The 5gγ level of NHe⁸⁺ at R = 2.5 bohr

An electron in ℝ³ has H = −½Δ − 7/r_A − 2/r_B in atomic units, with A and B fixed 2.5 apart. In ξ = (r_A+r_B)/2.5 and η = (r_B−r_A)/2.5, 5gγ has axial angular momentum m = 4, no node in ξ and no node in η. We enclose the 5gγ eigenvalue E.

Bounds are rounded outwards (lower ones down, upper ones up). Gaps and percentages come from the printed numbers, unless stated otherwise.

At R = 0 the level is the 5g state of charge 9, at −81/50. At large R, 5gγ becomes A's n = 5 parabolic state with n₁ = 0, n₂ = 0, at −49/50.

With E = −(8/25)p², 2r_Ar_B(H−E) splits into
X = −∂(ξ²−1)∂ + 16/(ξ²−1) + p²(ξ²−1) − 22.5ξ on ξ > 1 and Y = −∂(1−η²)∂ + 16/(1−η²) + p²(1−η²) − 12.5η on |η| < 1.
Let α be X's lowest eigenvalue, and β Y's lowest. Both grow with p, and they cancel at the p of 5gγ. So any p and λ with α ≥ λ ≥ −β prove E ≥ −(8/25)p², and the reverse inequalities prove the reverse.

For a lower bound take p = 2.16 and λ = −22.6, and put ν = 22.5/2p = 125/24 and x = 4.32(ξ−1). Expand in Laguerre functions, f = x² e^(−x/2) Σ cₖLₖ⁽⁴⁾(x), whose squared norms go as the binomials C(k+4,4). X is the diagonal 8.64(k+5/2) − ν(ν−1) − 22.5, plus D†D with D = x d/dx + x/2 − 101/24, minus 34.56/(x+8.64). D†D is a sum of squares that link neighbouring k. The last term is −4 plus more squares, since f²x/(x+8.64) is the minimum of (f−d)² + xd²/8.64 over a second series d with coefficients dₖ. Dropping the squares that reach k ≥ 2 can only lower X + 22.6. It leaves a diagonal tail ≥ 13.0 and this form, exact in the proof and rounded here:
−4.218c₀² + 22.11c₁² + (2.208c₀ + 5c₁)² + 4(c₀ − d₀)² + 20(c₁ − d₁)² + 2.315(d₀ − d₁)².
Gaussian elimination, here and below on the exact form, gives the pivots 6.31 (d₀), 2.12 (c₀), 20.5 (d₁), 2.23 (c₁). Each negative one counts an eigenvalue under λ, and with no negative pivot, α ≥ −22.6.

On series Σ (2l+1)uₗPₗ⁽⁴⁾(η) of associated Legendre functions, Y − 22.6 has the form Σ C(l+4,8)[(2l+1)(l²+l−35.1)uₗ² + 12.5(l+5)(uₗ−uₗ₊₁)² + 4.6656(l+5)(l+6)(uₗ−uₗ₊₂)²/(2l+3)]. Dropping the squares that reach l ≥ 8 leaves a tail ≥ 36.9 and this symmetric 4×4 band matrix:
l | diagonal | to l+1 | to l+2 | pivot
4 | 14.77 | −112.5 | −38.17 | 14.8
5 | 1088 | −1125 | −355.3 | 231
6 | 11387 | −6188 | – | 2620
7 | 58270 | – | – | 31025
With no negative pivot, β ≥ 22.6 and E ≥ −(8/25)(2.16)² ≥ −1.493.

For an upper bound keep every square, but set the coefficients with k ≥ 2 or l ≥ 8 to zero, which can only raise α and β. At p = 2.14, λ = −22.7 and ν = 1125/214, X + 22.7 gives
−4.779c₀² + 18.90c₁² + (2.257c₀ + 5c₁)² + 5(1.257c₁)² + 4(c₀ − d₀)² + 20(c₁ − d₁)² + 2.336(d₀ − d₁)² + 14.02d₁²,
which is about −3.7 at (d₀, c₀, d₁, c₁) = (7, 11, −1, −2), so α < −22.7. Y − 22.7 gives Σ C(l+4,8)[(2l+1)(l²+l−35.2)uₗ² + 12.5(l+5)(uₗ−uₗ₊₁)² + 4.5796(l+5)(l+6)(uₗ−uₗ₊₂)²/(2l+3)], which is about −109 at (u₄, u₅, u₆, u₇) = (50, 6, 1, 0). So β < 22.7 and E < −1.465.

Keeping N Laguerre and L Legendre terms, and tuning p, gives these bounds on E. The spreads are the distances between the two bounds on α, and on β, at the true p.
N | L | α spread | β spread | lower | upper | gap/(−E) | time
0 | 0 | – | – | −2.81 | none | – | 5 ms
2 | 2 | 0.3 | 7 | −1.92 | −1.46 | 31% | 6 ms
2 | 4 | 0.3 | 0.05 | −1.488 | −1.472 | 1.1% | 7 ms
3 | 6 | 0.0002 | 5×10⁻⁵ | −1.475982 | −1.475968 | 0.00095% | 6 ms
4 | 8 | 1×10⁻⁶ | 2×10⁻⁸ | −1.475972487 | −1.475972427 | 4.1×10⁻⁶% | 7 ms
The first row, with no squares, solves 10p + 11.25/p − 126.5625/p² = 19. With long cuts but one whole group of squares omitted, the bound is −2.08 without 12.5(1−η) (41% too low), −1.71 without p²(1−η²) (16% too low), −1.61 without D†D (9.1% too low) and −1.554 without the differences of the dₖ (5.3% too low).

Uncertified, the eigenfunctions of X and Y for 5gγ have ⟨ξ⟩ = 2.620, ⟨ξ²⟩ = 7.310, ⟨η⟩ = 0.234 and ⟨η²⟩ = 0.136. So ⟨1/r_A⟩ = (4/5)(2.620 + 0.234)/(7.310 − 0.136) = 0.318, ⟨1/r_B⟩ = (4/5)(2.620 − 0.234)/(7.310 − 0.136) = 0.266. Their unrounded values give ⟨−½Δ⟩ = 1.28 and, by the virial theorem, dE/dR = 0.077.

Changing the number of ξ nodes from 0, cuts that reach a gap of 0.01% before rounding give:
level | ξ, η nodes | p | N | L | E
5gγ | 0, 0 | 2.1 | 3 | 5 | [−1.4761, −1.4759]
6gγ | 1, 0 | 1.8 | 4 | 5 | [−1.0425, −1.0424]
7gγ | 2, 0 | 1.6 | 6 | 5 | [−0.77485, −0.77483]
8gγ | 3, 0 | 1.4 | 10 | 5 | [−0.59830, −0.59829]
9gγ | 4, 0 | 1.2 | 15 | 5 | [−0.47581, −0.47580]
Written as −81/(2(n−δ)²), their midpoints have the quantum defects δ ≈ −0.238, −0.233, −0.230, −0.228 and −0.226.